Replacing the long-range repulsion in a C₈H₆ hydrocarbon with one triangle and one hexagon by a short-range lower bound

The molecule is C₈H₆, with the SMILES C=C1c2ccccc21. Its eight carbons, numbered in that order, have one π orbital each, and the nine bonds are 1–2–…–8, 2–8 and 3–8. The Hamiltonian is H = −Σ tᵢⱼhᵢⱼ + U Σ nᵢ↑nᵢ↓ + Σ Vᵢⱼ(nᵢ − 1)(nⱼ − 1), where hᵢⱼ = Σσ (c†ᵢσ cⱼσ + h.c.) hops along a bond. The hopping tᵢⱼ is 2.6 eV on 1–2, 2.2 eV on 2–3 and 2–8, and 2.4 eV on the other bonds, with U = 11.13 eV. The geometry is idealized as flat, with bonds of 1.4 Å, regular rings and radial bonds from the rings. The last sum has each pair of atoms once. At r Å apart, Vᵢⱼ is the Mataga–Nishimoto form U/(1 + Ur/14.4) rounded to 0.01 eV, which at the shortest distances gives 5.35 eV at 1.40 Å, 3.87 eV at 2.425 Å and 3.60 eV at 2.705 Å.

E₀ is the lowest energy of this finite Pariser–Parr–Pople model with eight π electrons. How much of the repulsion can a short-range model keep, while staying below it as an operator?

Bounds are rounded outwards (lower ones down, upper ones up), and the uniform repulsion W is rounded down. Errors come from the printed numbers, and those marked ≤ are rounded up.

Up to one-body terms the repulsion is ½Σᵢⱼ Vᵢⱼnᵢnⱼ, with Vᵢᵢ = U. Its rows for inequivalent atoms are:
atom 1: 11.13, 5.35, 3.60, 2.68, 2.26, 2.26, 2.68, 3.60
atom 2: 5.35, 11.13, 5.35, 3.52, 2.88, 2.88, 3.52, 5.35
atom 3: 3.60, 5.35, 11.13, 5.35, 3.87, 3.52, 3.87, 5.35
atom 4: 2.68, 3.52, 5.35, 11.13, 5.35, 3.87, 3.52, 3.87
atom 5: 2.26, 2.88, 3.87, 5.35, 11.13, 5.35, 3.87, 3.52

Put xᵢ = nᵢ − ρᵢ, with ρ = (1.05, 1.01, 0.96, 1.01, 1, 1, 1.01, 0.96) rounded from the symmetry-averaged density of H's numerical ground state and adjusted so that Σxᵢ = 0; all eigenvalues below are on such neutral vectors. If V − W is positive semidefinite on them, dropping ½x·(V − W)x can only lower the energy. This is Onsager's argument, and it leaves the repulsion W and a one-body potential. The simpler model's ground state, tried in the full H, also gives an upper bound. A uniform on-site W can be as large as V's least eigenvalue, 4.650 eV, whose charge pattern is (0.00, 0.00, 0.41, −0.41, 0.41, −0.41, 0.41, −0.41). With W = 4.65 eV, the dropped term's mean in H's numerical ground state is spread over V's eigenvectors as follows.

eigenvalue v | ⟨x²⟩ along it | ½(v − 4.65)⟨x²⟩
4.650 | 0.6442 | 0.000
4.808 | 0.4929 | 0.039
5.430 | 0.4610 | 0.180
5.707 | 0.4545 | 0.240
8.004 | 0.2427 | 0.407
9.090 | 0.2051 | 0.455
12.268 | 0.0987 | 0.376

A small semidefinite program then chooses, for each of three ranges, a W that is positive semidefinite on neutral vectors and makes that mean nearly least, and V − W ⪰ 0 is checked exactly after rounding. The table has one entry of each symmetry class where some W isn't 0.

atom or pair | V | W on-site | W up to one bond | W up to two bonds
1 | 11.13 | 7.13 | 8.38 | 9.29
2 | 11.13 | 3.93 | 6.06 | 8.05
3 | 11.13 | 4.69 | 6.38 | 6.77
4 | 11.13 | 4.55 | 7.56 | 7.61
5 | 11.13 | 4.70 | 6.18 | 8.45
1–2 | 5.35 | 0 | 1.49 | 2.89
2–3 | 5.35 | 0 | 0.73 | 1.63
3–4 | 5.35 | 0 | 1.50 | 1.41
3–8 | 5.35 | 0 | 0.96 | 0.99
4–5 | 5.35 | 0 | 1.51 | 2.25
5–6 | 5.35 | 0 | 0.76 | 2.67
1–3 | 3.60 | 0 | 0 | 0.50
2–4 | 3.52 | 0 | 0 | 0.22
3–5 | 3.87 | 0 | 0 | 0.35
3–7 | 3.87 | 0 | 0 | −0.07
4–6 | 3.87 | 0 | 0 | 0.77

Each interacting model's energy is certified by Cholesky factorization in every spin sector, in about 3.8 s. The best determinant found, which breaks spin symmetry with |n↑ − n↓| up to 0.40, gives −13.9301 eV, which is 2.0952 eV above the last row's upper bound. Errors are measured from that bound, as shares of this correlation energy.

W | largest eigenvalue of V − W | dropped term's mean in H's state | Σ⟨nᵢ↑nᵢ↓⟩ in the simpler model | E₀ ≥ | E₀ ≤ | lower bound's error
none (Hartree) | 12.27 | 7.740 | 2.01 | −25.9583 | −13.8612 | 474%
uniform on-site | 7.62 | 1.697 | 1.46 | −17.9173 | −15.7996 | 90%
on-site | 7.30 | 1.486 | 1.43 | −17.6819 | −15.8268 | 79%
up to one bond | 3.99 | 0.443 | 1.35 | −16.4894 | −16.0025 | 22%
up to two bonds | 0.00 | 0.000 | 1.30 | −16.0254 | −16.0253 | ≤0.01%
all of V | 0.00 | 0.000 | 1.30 | −16.0254 | −16.0253 | –

Cutting V off in the fluctuations x, while keeping the one-body potential, isn't safe. Taking U alone or U and the bonds' Vᵢⱼ as W leaves least eigenvalues of −6.48 and −8.65 eV in V − W, and gives energies of about −10.835 and −16.327 eV, the first of which is above E₀.